Three to six bosons of nucleon mass with a Morse force: energy bounds

N bosons of nucleon mass move in the three-dimensional continuum at zero total momentum, with H = Σpᵢ²/2m + Σv(rᵢⱼ) and
v(r) = 600 exp(−5r) − 564 exp(−2.5r).
Energies are in MeV and lengths in fm, with ħ²/m = 41.47. N = 3 and 4 model the triton and ⁴He, whose spin and isospin allow a symmetric function of space; N = 5 and 6 are not nuclei. Bound the ground-state energy E for N = 3 to 6, and decide which clusters are stable.

Bounds and ranges are rounded outwards (lower ends down, upper ends up), with pair levels rounded down, and ⟨h⟩ and its terms up. Percentages come from the printed numbers, and those after ≤ are rounded up.

Pair bounds. E is at least the number of pairs times the lowest level of h = −a∇² + v. Dropping each pair's overall motion gives a = 41.47/(N − 1); the Hall–Post identity Σ(pᵢ − pⱼ)² = NΣpᵢ² − (Σpᵢ)² drops nothing and gives a = 82.94/N. From above, exp(−Σrᵢⱼ²/2Ns) gives each pair ⟨h⟩ = 3a/4s + ⟨v⟩. Percentages are gaps to the best upper bound, relative to its size.

N = 3. With a = 20.735, E ≥ 3 × (−17.54) = −52.62 (132%); with a ≈ 27.65, E ≥ 3 × (−8.72) = −26.16 (16%, 0.02 s). At s = 0.674, E ≤ 3 × (30.77 − 35.41) = −13.92; a function of Σrᵢⱼ² reaches −20.86.

N = 4. With a ≈ 13.82, E ≥ 6 × (−32.05) = −192.30 (97%); with a = 20.735, E ≥ 6 × (−17.54) = −105.24 (8.0%, 0.01 s). At s = 0.418, E ≤ 6 × (37.21 − 51.75) = −87.24; a function of Σrᵢⱼ² reaches −94.35.

N = 5. With a ≈ 10.37, E ≥ 10 × (−42.8) = −428.0 (77%); with a = 16.588, E ≥ 10 × (−25.4) = −254.0 (5.0%, 0.02 s). At s = 0.317, E ≤ 10 × (39.25 − 62.35) = −231.00; a function of Σrᵢⱼ² reaches −237.86.

N = 6. With a = 8.294, E ≥ 15 × (−50.9) = −763.5 (64%); with a ≈ 13.82, E ≥ 15 × (−32.1) = −481.5 (3.3%, 0.01 s). At s = 0.261, E ≤ 15 × (39.73 − 70.03) = −454.50; a function of Σrᵢⱼ² reaches −461.12.

Upper bounds from sums of K Gaussians exp(−Σcᵢⱼrᵢⱼ²), symmetrized as needed:
system | K | E ≤ | gap to the best lower bound | time
N = 3 | 1 | −13.95 | 54% | 0.01 s
N = 3 | 4 | −22.61 | 16% | 0.2 s
N = 3 | 12 | −22.64 | 16% | 0.7 s
N = 3 | 32 | −22.64 | 16% | 4.5 s
N = 4 | 1 | −87.27 | 18% | 0.01 s
N = 4 | 4 | −97.38 | 8.1% | 0.5 s
N = 4 | 10 | −97.42 | 8.0% | 3.2 s
N = 4 | 24 | −97.42 | 8.0% | 21 s
N = 5 | 1 | −231.0 | 9.5% | 0.05 s
N = 5 | 2 | −241.7 | 5.1% | 0.9 s
N = 5 | 6 | −241.9 | 5.0% | 12 s
N = 5 | 14 | −241.9 | 5.0% | 63 s
N = 6 | 1 | −454.7 | 5.8% | 0.4 s
N = 6 | 2 | −465.7 | 3.4% | 9.6 s
N = 6 | 4 | −465.9 | 3.3% | 55 s
N = 6 | 7 | −465.9 | 3.3% | 150 s
Temple's inequality is not used, as it needs ⟨H²⟩, which for this potential and these states was not available in closed form.

Uncertified moments, in h's lowest level / in the last trial state:
N | ⟨T⟩ | rms r | R: probability of r < R
3 | 81.35 / 84.03 | 1.812 / 1.668 | 0.57: 0.101 / 0.094; 1.3: 0.496 / 0.501; 3.4: 0.950 / 0.972
4 | 201.3 / 210.5 | 1.298 / 1.204 | 0.46: 0.100 / 0.092; 1: 0.497 / 0.499; 2.3: 0.946 / 0.973
5 | 361.7 / 377.5 | 1.081 / 1.018 | 0.41: 0.102 / 0.095; 0.86: 0.496 / 0.494; 1.9: 0.949 / 0.974
6 | 556.9 / 578.7 | 0.9568 / 0.9111 | 0.37: 0.097 / 0.092; 0.78: 0.499 / 0.495; 1.7: 0.955 / 0.976
Dividing ⟨h⟩'s excess by h's even-parity gap bounds the chance that a pair is outside that level: (−7.546 + 8.72)/8.72 ≤ 14% for N = 3, (−16.236 + 17.54)/17.54 ≤ 7.5% for N = 4, (−24.19 + 25.4)/25.4 ≤ 4.8% for N = 5 and (−31.06 + 32.1)/32.1 ≤ 3.3% for N = 6.

Results. Two particles have energy in [−0.81915, −0.81914] MeV. For N = 3, −26.16 ≤ E ≤ −22.64: it is 21.8 to 25.4 MeV below its lowest break-up threshold. For N = 4, −105.24 ≤ E ≤ −97.42: it is 71 to 83 MeV below its lowest break-up threshold. For N = 5, −254.0 ≤ E ≤ −241.9: it is 136 to 157 MeV below its lowest break-up threshold. For N = 6, −481.5 ≤ E ≤ −465.9: it is 211 to 240 MeV below its lowest break-up threshold.